Stark shift of isobutyryl chloride at 8 kV/cm

Treat isobutyryl chloride (SMILES CC(C)C(=O)Cl), with the dihedral O–C–C–H near 130°, as a rigid rotor with principal axes a, b and c, ignoring nuclear spin and any torsion or inversion (whose tunnelling can average away a component of a real dipole). Its calculated dipole (B3LYP/def2-SVPD) is 2.37 D along the a axis, 1.82 D along the b axis and 0.73 D along the c axis. With no angular momentum about the field, a state is a function of the field's direction n = (x, y, z) in the frame (a, b, c). In GHz, with its rounded rotational constants, a coupling of 0.5034 per D·kV/cm and L = −i n×∇ on the unit sphere,

H = 4.33 L_x² + 2.03 L_y² + 1.55 L_z² − 9.54x − 7.33y − 2.94z.

Bound its lowest eigenvalue E, and how well 8 kV/cm orients the dipole. All claims are about this model, not about experiment.

Bounds, including derived ones and any figure marked "at least", are rounded outwards (lower ones down, upper ones up), and the field term's minimum is rounded down. Gaps and percentages come from the printed bounds.

The field term alone gives E ≥ −12.3849. To use the kinetic energy, take Barta's bound E ≥ min Hψ/ψ with ψ = exp(k·n). The linear part of this local energy is (3.58k_x − 9.54)x + (5.88k_y − 7.33)y + (6.36k_z − 2.94)z, and the rest is −4.33(n×k)_x² − 2.03(n×k)_y² − 1.55(n×k)_z². Cancelling the linear part, with k ≈ (2.66, 1.25, 0.462), proves E ≥ −21.9, worse than before. The better choice k = (1.1, 0.65, 0.252) has

Hψ/ψ ≈ −5.602x − 3.508y − 1.3373z − 0.7838x² + 2.2165xy + 1.1254xz − 2.1505y² + 1.4185yz − 4.2857z².

Add 4.516(x² + y² + z² − 1), which is zero, and complete the squares:

3.732(x + 0.2969y + 0.1508z − 0.7505)² + 2.036(y + 0.2662z − 0.4529)² + 0.001094(z − 0.7235)² − 7.0364.

Done in exact fractions, this gives E ≥ −7.037.

From above, k = (1.4, 0.8, 0.3) has |⟨n⟩| = coth 2|k| − 1/(2|k|) = 0.697979, with |k| = 1.64012, and energy (0.697979/1.64012)(1.79·1.4² + 2.94·0.8² + 3.18·0.3² − 9.54·1.4 − 7.33·0.8 − 2.94·0.3). Hence E ≤ −6.139.

For a convergent ladder, keep the spherical harmonics up to J, and within the rest replace the field term by its minimum, about −12.3849. That lowers H and leaves only shell J + 1 coupled; higher shells lie above 1.55(J + 2)(J + 3) − 12.3849. At J = 0 the coupled levels solve E = −9.54²/[3(−8.80 − E)] − 7.33²/[3(−6.50 − E)] − 2.94²/[3(−6.02 − E)], and the bound is the least of all these.

J | lower | Ritz (upper) | gap/|E| | time
0 | −13 | 0 | 210% | 5 ms
1 | −7.7 | −5.2 | 40% | 6 ms
2 | −6.23 | −6.11 | 1.9% | 5 ms
3 | −6.1829 | −6.1802 | 0.044% | 7 ms
4 | −6.182193 | −6.182160 | 0.00053% | 7 ms
5 | −6.1821863 | −6.1821860 | 4.9×10⁻⁶% | 7 ms

So the exponentials miss E by 14% from below and 0.70% from above, and the ladder passes them at J = 2 and J = 3. Second-order perturbation theory, −(9.54²/3.58 + 7.33²/5.88 + 2.94²/6.36)/3 = −11.97, is too low by at least 5.7. Harmonic libration about the field, with quanta 6.304 and 8.531, gives half their sum less 12.3849, or −4.967, too high by at least 1.2. Taken alone, the dipole along a gives [−4.6401, −4.6400], the dipole along b gives [−2.3934, −2.3933] and the dipole along c gives [−0.43225, −0.43224]; their sum is too low by at least 1.2.

E is concave in the field, and its slope against the relative field is −√(9.54² + 7.33² + 2.94²)⟨cos⟩, for the angle between dipole and field. At 7.92 and 8.08 kV/cm it is at least −6.09588 and −6.2687, against at most −6.18218 midway. So (−6.09588 + 6.18218)/0.01 ≤ √(9.54² + 7.33² + 2.94²)⟨cos⟩ ≤ (−6.18218 + 6.2687)/0.01, and for isobutyryl chloride ⟨cos⟩ lies in [0.6968, 0.6986]. The last Ritz state has ⟨n⟩ = (0.599, 0.347, 0.131), uncertified, for a dipole along (0.77, 0.592, 0.237). The next eigenvalue of this H, 3.58 above E without a field, lies in [1.321029, 1.321036] by the last row's matrices, which is 7.50321 to 7.50323 above it.

Gaps and ratios use the printed bounds unless stated. Intermediate decimals and uncertified values are each rounded from full precision, but the libration estimate uses the printed ones. The comparisons with E use the table's best bounds, which are tighter than the worked exponentials'.